Hyperradial lower bounds for the N–N–N trimer, with and without a three-body force

Three point particles, N–N–N (N is a nucleon with a spin-averaged force), are at rest in the continuum with no orbital angular momentum, symmetric in their positions. They have ħ²/2m = 20.735, and the model potential
v(r) = 2000 exp(−4r) − 634 exp(−2r).
A three-body term W exp(−ρ²) depends on the hyperradius, ρ² = Σ|rᵢ − R|², where R is the centre of mass. Energies are in MeV and lengths in fm. Bound the ground-state energy E for W = −40, 0 and 10.

Bounds are rounded outwards (lower ones down, upper ones up), with Hall–Post levels rounded down and the K = 0 averages up. Gaps come from the printed numbers.

Pairs. With its coefficients rounded (the levels use them unrounded), an exact identity for the kinetic energy reads 27.65 (p₁₂² + p₁₃² + p₂₃²), with p₁₂ = (p₁ − p₂)/2 and likewise (Hall–Post). The pairs' lowest levels then give E ≥ 3 × (−3.225) = −9.675 for W ≥ 0, and a negative W can be added at its full depth.

The hyperradial bound. At fixed ρ, let U(ρ) be the lowest level of 20.735(ℒ² + 15/4)/ρ² + Σv, where the hyperangular Laplacian ℒ² is K(K + 4) on harmonics of degree K. Replacing that operator by U can only lower H, so E is above the lowest level of −20.735 d²/dρ² + U plus the three-body term. Truncating the harmonics would overestimate U. Instead, the harmonics left out lend their excess kinetic energy to the pairs, a share γ to each. With P the projector on those kept, v becomes the Schur complement [P(v + γ)⁻¹P]⁻¹ − γ, which underestimates U. Any fixed K fails far out. There one cuts a cap around each pair's collisions, with Neumann edges, and solves that pair alone, which holds for all larger ρ too. Below, the average over shapes is an uncertified overestimate of U, and the rest are lower bounds; a dash leaves it to the caps.
ρ | K = 0 average | K ≤ 6 | K ≤ 16 | K ≤ 36 | K ≤ 96 | caps
0.7 | 193.2 | 180.9 | 181.8 | 181.8 | 181.8 | −150.8
1 | 7.84 | −5.12 | −3.50 | −3.49 | −3.49 | −150.8
1.4 | −32.49 | −41.74 | −39.03 | −39.00 | −39.00 | −150.8
1.8 | −27.55 | −33.99 | −30.69 | −30.63 | −30.62 | −149.4
2.4 | −15.08 | −19.85 | −16.76 | −16.56 | −16.55 | −74.44
3.2 | −6.25 | – | −8.38 | −7.85 | −7.84 | −33.51
4 | −2.62 | – | −5.40 | −4.53 | −4.50 | −16.86
7 | 0.12 | – | – | −1.80 | −1.49 | −3.76
11 | 0.26 | – | – | −1.67 | −0.79 | −1.56
21 | 0.13 | – | – | – | – | −0.59
60 | 0.02 | – | – | – | – | −0.35
The well's bottom is at least −39.20, near ρ = 1.4. Concavity in v carries the bounds between grid points, and the radial problem uses a fine step function below them, or below the 15/4 term plus Σ min v where that is higher.

Lower bounds on E, each with its gap to the best upper bound (under Results), relative to that bound's size. Except for Hall–Post, a time covers only that row's new bounds on U, without the radial problem:
method | W = −40 | W = 0 | W = 10 | time
Hall–Post | −49.675 (417%) | −9.675 (22%) | −9.675 (28%) | 0.02 s
caps and min v | −93.6 (874%) | −90.9 (1046%) | −90.2 (1091%) | 7.1 s
K ≤ 6 | −21.5 (124%) | −20.8 (162%) | −20.7 (173%) | 2.7 s
K ≤ 16 | −10.184 (5.9%) | −8.564 (8.0%) | −8.224 (8.6%) | 3.8 s
K ≤ 36 | −9.883 (2.8%) | −8.199 (3.4%) | −7.841 (3.5%) | 5.0 s
K ≤ 96 | −9.873 (2.7%) | −8.184 (3.2%) | −7.825 (3.3%) | 13 s
At W = 0 the hyperradial bound passes Hall–Post at K ≤ 16.

Temple's bound is not used, as ⟨H²⟩ was not available in closed form. Upper bounds ⟨H⟩ come from sums of correlated Gaussians, each timed from an already tuned start:
W | Gaussians | ⟨H⟩ | time
−40 | 16 | −9.613 | 1.4 s
−40 | 48 | −9.614 | 15 s
0 | 16 | −7.932 | 1.3 s
0 | 48 | −7.933 | 12 s
10 | 16 | −7.575 | 1.4 s
10 | 48 | −7.575 | 14 s

Results. The deepest pair is in [−0.3144, −0.3143]. For W = −40, −9.873 ≤ E ≤ −9.614 (the trial state's rms ρ is 2.65); a function of ρ alone reaches −6.93. For W = 0, −8.184 ≤ E ≤ −7.933 (the trial state's rms ρ is 2.87); a function of ρ alone reaches −5.52. For W = 10, −7.825 ≤ E ≤ −7.575 (the trial state's rms ρ is 2.93); a function of ρ alone reaches −5.22.